Lowest energy at 6 flux quanta per cell in an oblique lattice with plane group p1

A spinless charge in the infinite plane has H = (−i∇ − A)² + V, with

V = −0.2 C₁ + 0.2 C₂ + 0.2 C₃
C₁ = sin x
C₂ = sin y
C₃ = sin(x − y)

The coordinates are the phases bᵢ·r of the cell's reciprocal basis, so ∇² = ∂x² + 0.5∂x∂y + 1.25∂y², with energies in units of ħ²b₁²/2m. Reciprocal vectors G = (h, j) have integer entries, and |G|² = h² + 0.5hj + 1.25j². Lengths are in units of 1/b₁. The field B = curl A is uniform, and B times the cell's area is 2π × 6. Bound the bottom E₀ of the spectrum.

Bounds are rounded outwards (lower ones down, upper ones up) unless marked ≈, and the factors exp(−X/2) and √(1 − exp(−X)) below are rounded up. Percentages come from the printed numbers.

The cell's area is 4π²/√1.1875, so B ≈ 1.0406105, and without V the Landau levels are (2n + 1)B. Term by term V ≥ −(0.2×1 + 0.2×1 + 0.2×1) = −0.6, and subdividing the cell proves V ≥ v = −0.52. Hence E₀ ≥ B + v ≥ 0.520. By the diamagnetic inequality, E₀ is also at least its value with no field, which plane waves put above −0.048. To mix the two, let K = (−i∇ − A)² ≥ B and write H = 0.9K + (0.1K + V). The bracket is at least the bottom of −0.1∇² + V, which plane waves put above −0.279. So E₀ ≥ 0.9B − 0.279 ≥ 0.657, better than either.

Let P project on the lowest Landau level. It turns a wave exp(iG·r) into exp(−X/2) times a unitary, with X = |G|²/2B. These are the waves of V and V²:

wave | G² | sum of coefficients' sizes ≤ | X | exp(−X/2) ≤
C₁ | 1 | 1 | 0.4805 | 0.787
C₂ | 1.25 | 1 | 0.6006 | 0.741
C₃ | 1.75 | 1 | 0.8409 | 0.657
C₄ = cos x | 1 | 1 | 0.480 | 0.787
C₅ = cos y | 1.25 | 1 | 0.601 | 0.741
C₆ = cos(x − y) | 1.75 | 1 | 0.841 | 0.657
C₇ = cos(x + y) | 2.75 | 1 | 1.32 | 0.517
C₈ = cos 2x | 4 | 1 | 1.92 | 0.383
C₉ = cos(2x − y) | 4.25 | 1 | 2.04 | 0.361
C₁₀ = cos(x − 2y) | 5 | 1 | 2.402 | 0.301
C₁₁ = cos 2y | 5 | 1 | 2.402 | 0.301
C₁₂ = cos(2x − 2y) | 7 | 1 | 3.36 | 0.187

So ‖PVP‖ ≤ 0.2×0.787 + 0.2×0.741 + 0.2×0.657 = 0.437. Each wave leaks out of the level with amplitude √(1 − exp(−X)), so the squared coupling to higher levels is at most (0.2×0.618 + 0.2×0.672 + 0.2×0.755)² ≤ 0.168. It's also at most ‖PV²P‖, and
V² = 0.06 − 0.04 C₄ − 0.04 C₅ − 0.04 C₆ + 0.04 C₇ − 0.02 C₈ + 0.04 C₉ + 0.04 C₁₀ − 0.02 C₁₁ − 0.02 C₁₂
makes that at most 0.06 + 0.04×0.787 + 0.04×0.741 + 0.04×0.657 + 0.04×0.517 + 0.02×0.383 + 0.04×0.361 + 0.04×0.301 + 0.02×0.301 + 0.02×0.187 ≤ 0.212. The two blocks of H are at least B − 0.437 ≥ 0.6036 and 3B + v ≥ 2.6018. The 2×2 matrix with that diagonal and squared coupling 0.168 gives E₀ ≥ 0.522, which is no improvement. From above, the level's Gaussian state damps each wave by exp(−X). Centred at (2/3, 4/3)π, where C₁ ≈ 0.866, C₂ ≈ −0.866 and C₃ ≈ −0.866, it gives E₀ ≤ 0.764.

The unitaries for (1, 0) and (0, 1) commute up to exp(±2πi × 1/6), so they reduce to 6×6 clock and shift matrices, times phases exp(iθ₁) and exp(iθ₂). Now let P keep N levels. At each θ, Ritz's method gives an upper bound. Any E < (2N + 1)B + v is a lower one if no eigenvalue falls below it on subtracting [PV²P − (PVP)²]/[(2N + 1)B + v − E] (Schur). The best state's energy is stationary in θ, so a grid of half-spacing δ misses it by at most ½Σ|V(G)|(|h| + |j|)²δ² ≈ 0.600δ², an allowance that the lower bounds include.

N | (2N + 1)B + v | E₀ ≥ | E₀ ≤ | width/(B − E₀) | allowance for θ | time
1 | 2.60 | 0.739 | 0.758 | 6.4% | 0.00051 | 0.2 s
2 | 4.68 | 0.7442 | 0.7461 | 0.64% | 5.6×10⁻⁵ | 2.5 s
4 | 8.85 | 0.744538 | 0.744632 | 0.032% | 5.6×10⁻⁵ | 3.3 s
8 | 17.17 | 0.744541 | 0.744599 | 0.020% | 5.6×10⁻⁵ | 9.3 s

So 0.744541 ≤ E₀ ≤ 0.744599, and the lattice lowers the energy by between 0.296011 and 0.296070. The lowest level's upper bound alone finds 95% of the proved 0.296011. At other fields:

flux quanta | B | E₀ | B − E₀
0 | 0 | [−0.048, −0.047] | [0.047, 0.048]
3 | 0.5203 | [0.317, 0.318] | [0.202, 0.204]
6 | 1.0406105 | [0.744541, 0.744599] | [0.296011, 0.296070]
12 | 2.0812 | [1.695, 1.697] | [0.384, 0.387]